The spinless Salpeter equation for a particle of mass 1 in the cut-off Coulomb potential

In the continuum in three dimensions (ħ = c = 1), H = √(p² + 1) + V(r), with V = −2/(r + 3). Bound the lowest level E for ℓ = 0, 1 and 3. Gaps are relative to the binding energy below 1.

Bounds are rounded outwards (lower ones down, upper ones up). Gaps and other percentages come from the printed numbers.

Two local substitutes for the root give lower bounds. One is Herbst's inequality, which in the sector ℓ is |p| ≥ C/r with C = 2Γ(ℓ/2 + 1)²/Γ(ℓ/2 + ½)². It's applied after √(p² + 1) ≥ s|p| + √(1 − s²) for any s in [0, 1]. The other uses that the square root is operator monotone: for any φ(r), 1 + p² ≥ M = 1 + φ′ + (2ℓ + 2)φ/r − φ², so H ≥ V + √M if M ≥ 0. From above, the root lies below each tangent (1 + p² + μ²)/(2μ), which gives a Schrödinger operator, and Ritz's method can take it exactly in momentum space. All bounds are proved in interval arithmetic. Brackets show the gap to the best bound on the other side.

For ℓ = 0, where the binding energy is about 0.256 (uncertified):
- With C = 2/π and s = 0.38, V + 0.38C/r ≥ −0.2836, with its minimum at r ≈ 1.6, and the mass adds about 0.9250, so E ≥ 0.641 (40%).
- φ = 0.6695r/(2 + r) gives M = 1 + 2.0085/(2 + r) − 0.6695r/(2 + r)² − 0.44823025r²/(2 + r)² and E ≥ 0.7428 (0.55%), tightest at r ≈ 1.5 and ∞.
- φ = 0.66r/(2 + r) + 0.097r/(25 + r²) gives M = 1 + 1.98/(2 + r) + 0.291/(25 + r²) − 0.66r/(2 + r)² − 0.4356r²/(2 + r)² − 0.12804r²/((2 + r)(25 + r²)) − 0.203409r²/(25 + r²)² and E ≥ 0.74378 (0.16%), tightest at r ≈ 3.3.
- The best φ solves a Klein–Gordon problem: a validated node count shows 1 + p² ≥ max(0.7439 − V, 0)², so E ≥ 0.74390 (0.12%).
- The nonrelativistic tangent μ = 1 adds 1 to the level of p²/2 + V, at most −0.249767, so E ≤ 0.75024 (2.5%).
- The tangent μ = 1.081 adds about 1.003035 to the level of p²/2.162 + V, at most −0.255848, so E ≤ 0.74719 (1.3%).
- The radial function e^(−0.43r) has ⟨V⟩ ≈ −0.335687 and ⟨p²⟩ = 0.1849, so Jensen's inequality would put its kinetic term below 1.088532. Its momentum density, ∝ p²/(p² + 0.1849)⁴, gives about 1.082564, so E ≤ 0.74688 (1.2%).
- Polynomials of 4, 6 and 8 terms times e^(−0.8r) give E ≤ 0.7442031, 0.7441998 and 0.7441998 (1.1 s).
So 0.74390 ≤ E ≤ 0.7441998, a gap of 0.12%. The last Ritz step gained under 0.1% of that.

For ℓ = 1, where the binding energy is about 0.162 (uncertified):
- With C = π/2 and s = 0.39, V + 0.39C/r ≥ −0.133, with its minimum at r ≈ 3.7, and the mass adds about 0.9208, so E ≥ 0.787 (31%).
- φ = 0.545r/(2 + r) gives M = 1 + 2.725/(2 + r) − 0.545r/(2 + r)² − 0.297025r²/(2 + r)² and E ≥ 0.83723 (0.31%), tightest at r ≈ 5.6.
- φ = 0.511r/(2 + r) + 0.03156r/√(25 + r²) gives M = 1 + 0.1578/√(25 + r²) + 2.555/(2 + r) − 0.0009960336r²/(25 + r²) − 0.03225432r²/((2 + r)√(25 + r²)) − 0.511r/(2 + r)² − 0.261121r²/(2 + r)² − 0.03156r²/(25 + r²)^(3/2) and E ≥ 0.83759 (0.085%), tightest at r ≈ 2.8 and 7.0.
- The best φ gives E ≥ 0.837636 (0.056%).
- The nonrelativistic tangent μ = 1 adds 1 to the level of p²/2 + V, at most −0.1578632, so E ≤ 0.842137 (2.8%).
- The tangent μ = 1.076 adds about 1.0026840 to the level of p²/2.152 + V, at most −0.1632071, so E ≤ 0.839477 (1.1%).
- The radial function r e^(−0.41r) has ⟨V⟩ ≈ −0.2394096 and ⟨p²⟩ = 0.1681, so Jensen's inequality would put its kinetic term below 1.0807868. Its momentum density, ∝ p⁴/(p² + 0.1681)⁶, gives about 1.0779993, so E ≤ 0.838590 (0.59%).
- Polynomials of 4, 6 and 8 terms times r e^(−0.6r) give E ≤ 0.83772727, 0.83772723 and 0.83772722 (1.1 s).
So 0.837636 ≤ E ≤ 0.83772722, a gap of 0.056%. The last Ritz step gained under 0.1% of that.

For ℓ = 3, where the binding energy is about 0.0773 (uncertified):
- With C = 9π/8 and s = 0.34, V + 0.34C/r ≥ −0.03372, with its minimum at r ≈ 10, and the mass adds about 0.94043, so E ≥ 0.9067 (21%).
- φ = 0.383r/(2 + r) gives M = 1 + 3.447/(2 + r) − 0.383r/(2 + r)² − 0.146689r²/(2 + r)² and E ≥ 0.92259 (0.18%), tightest at r ≈ 12.
- φ = 0.3696r/(2 + r) + 0.01461r/√(100 + r²) gives M = 1 + 3.3264/(2 + r) + 0.13149/√(100 + r²) − 0.3696r/(2 + r)² − 0.13660416r²/(2 + r)² − 0.010799712r²/((2 + r)√(100 + r²)) − 0.0002134521r²/(100 + r²) − 0.01461r²/(100 + r²)^(3/2) and E ≥ 0.922710 (0.025%), tightest at r ≈ 8.6 and 17.
- The best φ gives E ≥ 0.922719 (0.013%).
- The nonrelativistic tangent μ = 1 adds 1 to the level of p²/2 + V, at most −0.0754456, so E ≤ 0.924555 (2.4%).
- The tangent μ = 1.053 adds about 1.0013338 to the level of p²/2.106 + V, at most −0.0780643, so E ≤ 0.923270 (0.71%).
- The radial function r³ e^(−0.33r) has ⟨V⟩ ≈ −0.1295404 and ⟨p²⟩ = 0.1089, so Jensen's inequality would put its kinetic term below 1.0530433. Its momentum density, ∝ p⁸/(p² + 0.1089)¹⁰, gives about 1.0523806, so E ≤ 0.922841 (0.16%).
- Polynomials of 4, 6 and 8 terms times r³ e^(−0.5r) give E ≤ 0.92274831, 0.92272939 and 0.92272932 (1.2 s).
So 0.922719 ≤ E ≤ 0.92272932, a gap of 0.013%. The last Ritz step gained 0.68% of that.

The step from ℓ = 0 to ℓ = 1 is therefore between 0.09343 and 0.09383.